A particle in a convex heptagon

The vertices are A(3, 0), B(5, 1), C(8, 4), D(4, 7), E(2, 6), F(0, 4) and G(0, 1). Bound the lowest eigenvalue λ of the continuum −∇² with hard walls.

Bounds are rounded outwards (lower ones down, upper ones up), and mean energies are rounded up. Gaps and errors come from the printed bounds.

Each side has a linear function d that vanishes on it, and a point's distance from it is d/|∇d|.

side | function | length | value at (3, 3) | length/distance
AB | d₁ = 2y + 3 − x | √5 | 6 | 5/6
BC | d₂ = y + 4 − x | 3√2 | 4 | 3/2
CD | d₃ = 40 − 3x − 4y | 5 | 19 | 25/19
DE | d₄ = x + 10 − 2y | √5 | 7 | 5/7
EF | d₅ = x + 4 − y | 2√2 | 4 | 1
FG | d₆ = x | 3 | 3 | 1
GA | d₇ = x + 3y − 3 | √10 | 9 | 10/9

The area is S = 35, the perimeter P = 22.7055, and the last column adds up to Q = 7.4745. As d₂ + d₅ = 8, the inradius is R ≤ 8/(√2 + √2) ≤ 2.829. With j = 2.4048255… the first zero of J₀, the classical inequalities for convex regions give:

name | inequality | bound
Hersch | λ ≥ (π/2R)² | 0.3083
Makai | λ ≥ (πP/4S)² | 0.2596
Faber–Krahn | λ ≥ πj²/S | 0.5190
Pólya–Szegő | λ ≤ j²Q/2S | 0.6176
Pólya | λ ≤ (πP/2S)² | 1.039

Next, |∇ψ|² = (1/2)(∂xψ − ∂yψ)² + (1/2)(∂xψ + ∂yψ)². The longest chords in these directions are 4×(1, −1) (between E and (6, 2)) and (36/7)×(1, 1) (between G and (36/7, 43/7)). On a chord t×v, the squared derivative along v costs at least π²/t², so λ ≥ π²(1/32 + 49/2592) ≥ 0.4950.

Barta's bound is the infimum of −∇²φ/φ for a positive φ. With φ = d₁^0.2 d₂^0.8 d₃^0.9 d₄^0.3 d₅^0.7 d₆^0.4 d₇^0.7 that ratio is

0.8/d₁² + 0.32/d₂² + 2.25/d₃² + 1.05/d₄² + 0.42/d₅² + 0.24/d₆² + 2.1/d₇² − 0.96/(d₁d₂) + 1.8/(d₁d₃) + 0.6/(d₁d₄) + 0.84/(d₁d₅) + 0.16/(d₁d₆) − 1.4/(d₁d₇) + 1.44/(d₂d₃) + 1.44/(d₂d₄) + 2.24/(d₂d₅) + 0.64/(d₂d₆) − 2.24/(d₂d₇) − 2.7/(d₃d₄) − 1.26/(d₃d₅) + 2.16/(d₃d₆) + 18.9/(d₃d₇) − 1.26/(d₄d₅) − 0.24/(d₄d₆) + 2.1/(d₄d₇) − 0.56/(d₅d₆) + 1.96/(d₅d₇) − 0.56/(d₆d₇).

Exact Bernstein coefficients on 13 triangles show it to be at least 0.425. At (3.3, 3.7), where d = (7.1, 4.4, 15.3, 5.9, 3.6, 3.3, 11.4), it is 0.4267. This bound is below Faber–Krahn's.

Crouzeix–Raviart elements prove λ₂ ≥ 1.21, so Temple's bound is mean − variance/(1.21 − mean). The trial states are d₁d₂d₃d₄d₅d₆d₇ times a polynomial. The mean energy and variance below belong to the polynomial that is best for Temple, and Rayleigh's upper bound has its own.

degree | terms | mean | variance | Temple | Rayleigh | gap/Rayleigh | time
0 | 1 | 0.6668 | 0.305824 | 0.1037 | 0.6668 | 84% | 9 ms
1 | 3 | 0.6233 | 0.2689 | 0.1649 | 0.6188 | 73% | 10 ms
2 | 6 | 0.6146 | 0.24574 | 0.2018 | 0.5793 | 65% | 10 ms
4 | 15 | 0.6215 | 0.2104 | 0.2639 | 0.5628 | 53% | 20 ms
6 | 28 | 0.6166 | 0.17743 | 0.3175 | 0.5581 | 43% | 30 ms
8 | 45 | 0.60372 | 0.14825 | 0.3591 | 0.5566 | 35% | 60 ms

Lehmann–Goerisch with 846 quintic finite-element functions gives 0.5551673 ≤ λ ≤ 0.5551685. Measured from the latter, Temple's error at degree 8 is about 140 times Rayleigh's. At E, with 161.6°, ψ grows as r^1.11, but these polynomials as r².